The spectral gap from a supersymmetric partner

(a) On the line let W = 3 tanh³x + (1/8) tanh²x + 3 tanh x and H₋ = −d²/dx² + W² − W′. Its gap Δ is the slowest relaxation rate of the diffusion dX = −2W(X)dt + √2·dB. Bound Δ.
(b) As in (a), with W = 3 tanh³x + tanh²x + 3 tanh x.

Bounds are rounded outwards (lower ones down, upper ones up). Percentages come from the rounded numbers as printed.

(a) With Q = d/dx + W, H₋ = Q†Q annihilates the normalizable exp(−∫W). QQ† has the same spectrum without that zero, so Δ is the lowest level of H = QQ† = −d²/dx² + V, with V = W² + W′. Put t = tanh x ∈ (−1, 1), so that t′ = 1 − t² and V = 9t⁶ + 3t⁵/4 + 577t⁴/64 + t³/2 + 15t² + t/4 + 3, which tends to 2209/64 on the left and 2401/64 on the right.

The Bakry–Émery bound Δ ≥ inf 2W′ says nothing, as 2W′ = −18t⁴ − t³/2 + 12t² + t/2 + 6 gets down to 0.

For real w(x), integrating ‖ψ′ + wψ‖² by parts gives H = A†A + U, with A = d/dx + w and U = V + w′ − w². As A†A ≥ 0, Δ ≥ inf U, and a number lies under U if the difference can be written with no negative term.

With w = at, U = 9t⁶ + 3t⁵/4 + 577t⁴/64 + t³/2 + (−a² − a + 15)t² + t/4 + a + 3, and inf U is largest near a = 3.64. For w = 7t/2,
  w′ = 7/2 − 7t²/2 and w² = 49t²/4
  U = 9t⁶ + 3t⁵/4 + 577t⁴/64 + t³/2 − 3t²/4 + t/4 + 13/2
  U − 51/8 = 9t⁴(t + 1/24)² + (t + 1/4)²[9(t − 2/9)² + 10/99] + (25/176)(t + 4/5)² ≥ 0
so Δ ≥ 51/8 = 6.375.

With w = bt³ + at, U = (9 − b²)t⁶ + 3t⁵/4 + (−2ab − 3b + 577/64)t⁴ + t³/2 + (−a² − a + 3b + 15)t² + t/4 + a + 3, and inf U is largest near a = 3.70 and b = 1.24. For w = 6t³/5 + 37t/10,
  w′ = −18t⁴/5 − t²/10 + 37/10 and w² = 36t⁶/25 + 222t⁴/25 + 1369t²/100
  U = 189t⁶/25 + 3t⁵/4 − 5543t⁴/1600 + t³/2 + 121t²/100 + t/4 + 67/10
  U − 1671/250 = (t + 1/2)²[(t + 1/8)²[(189/25)(t − 145/252)² + 106/105] + (3t/640 + 2377/261120)] + (115/3264)(t − 1/100)² ≥ 0
so Δ ≥ 1671/250 = 6.684.

No orthogonality is needed for an upper bound on the partner. Take ψ = φ = (sech x)^(17/4), so that ψ′/φ = −17t/4. Averaging over the normalized φ², (n + 17/2)⟨tⁿ⁺¹⟩ = n⟨tⁿ⁻¹⟩, so ⟨t⟩ = 0, ⟨t²⟩ = 2/19, ⟨t³⟩ = 0, ⟨t⁴⟩ = 12/437, ⟨t⁵⟩ = 0 and ⟨t⁶⟩ = 40/3933. Then
  kinetic = ⟨289t²/16⟩ = 289/152
  potential = ⟨9t⁶ + 3t⁵/4 + 577t⁴/64 + t³/2 + 15t² + t/4 + 3⟩ = 40/437 + 1731/6992 + 30/19 + 3 = 34387/6992
and Δ ≤ 289/152 + 34387/6992 = 47681/6992 < 6.820.

So 6.684 ≤ Δ ≤ 6.820, a gap of 2.0% of Δ itself. Numerically (uncertified) Δ ≈ 6.8089. On the same scale the lower bounds 6.375 and 6.684 miss it by 6.4% and 1.8%, and the upper by 0.16%.

(b) Put t = tanh x ∈ (−1, 1), so that t′ = 1 − t² and V = 9t⁶ + 6t⁵ + 10t⁴ + 4t³ + 15t² + 2t + 3, which tends to 25 on the left and 49 on the right.

The Bakry–Émery bound Δ ≥ inf 2W′ says nothing, as 2W′ = −18t⁴ − 4t³ + 12t² + 4t + 6 gets down to 0.

With w = at, U = 9t⁶ + 6t⁵ + 10t⁴ + 4t³ + (−a² − a + 15)t² + 2t + a + 3, and inf U is largest near a = 3.09. For w = 3t,
  w′ = 3 − 3t² and w² = 9t²
  U = 9t⁶ + 6t⁵ + 10t⁴ + 4t³ + 3t² + 2t + 6
  U − 45/8 = 9t⁶ + 6t⁵ + 10t⁴ + 4t³ + 3t² + 2t + 3/8 = (t + 1/3)²[(3/10)(t − 10/3)² + 9t⁴ + 87t²/10] + 1/216 ≥ 0
so Δ ≥ 45/8 = 5.625.

With w = bt + a, U = 9t⁶ + 6t⁵ + 10t⁴ + 4t³ + (−b² − b + 15)t² + (2 − 2ab)t − a² + b + 3, and inf U is largest near a = 0.344 and b = 3.62. For w = 73t/20 + 7/20,
  w′ = 73/20 − 73t²/20 and w² = 5329t²/400 + 511t/200 + 49/400
  U = 9t⁶ + 6t⁵ + 10t⁴ + 4t³ − 789t²/400 − 111t/200 + 2611/400
  U − 127/20 = 9t⁴(t + 1/3)² + (t + 1/2)²[9(t − 5/18)² + 31/2340] + (363/5200)(t − 1/11)² ≥ 0
so Δ ≥ 127/20 = 6.35.

Take ψ = φ = e^(−x/2) sech⁴x, so that ψ′/φ = −4t − 1/2. Averaging over the normalized φ², (n + 8)⟨tⁿ⁺¹⟩ = n⟨tⁿ⁻¹⟩ − ⟨tⁿ⟩, so ⟨t⟩ = −1/8, ⟨t²⟩ = 1/8, ⟨t³⟩ = −3/80, ⟨t⁴⟩ = 3/80, ⟨t⁵⟩ = −1/64 and ⟨t⁶⟩ = 1/64. Then
  kinetic = ⟨16t² + 4t + 1/4⟩ = 2 − 1/2 + 1/4 = 7/4
  potential = ⟨9t⁶ + 6t⁵ + 10t⁴ + 4t³ + 15t² + 2t + 3⟩ = 9/64 − 3/32 + 3/8 − 3/20 + 15/8 − 1/4 + 3 = 1567/320
and Δ ≤ 7/4 + 1567/320 = 2127/320 < 6.647.

So 6.350 ≤ Δ ≤ 6.647, a gap of 4.5% of Δ itself. Numerically (uncertified) Δ ≈ 6.6342. On the same scale the lower bounds 5.625 and 6.350 miss it by 15% and 4.3%, and the upper by 0.19%.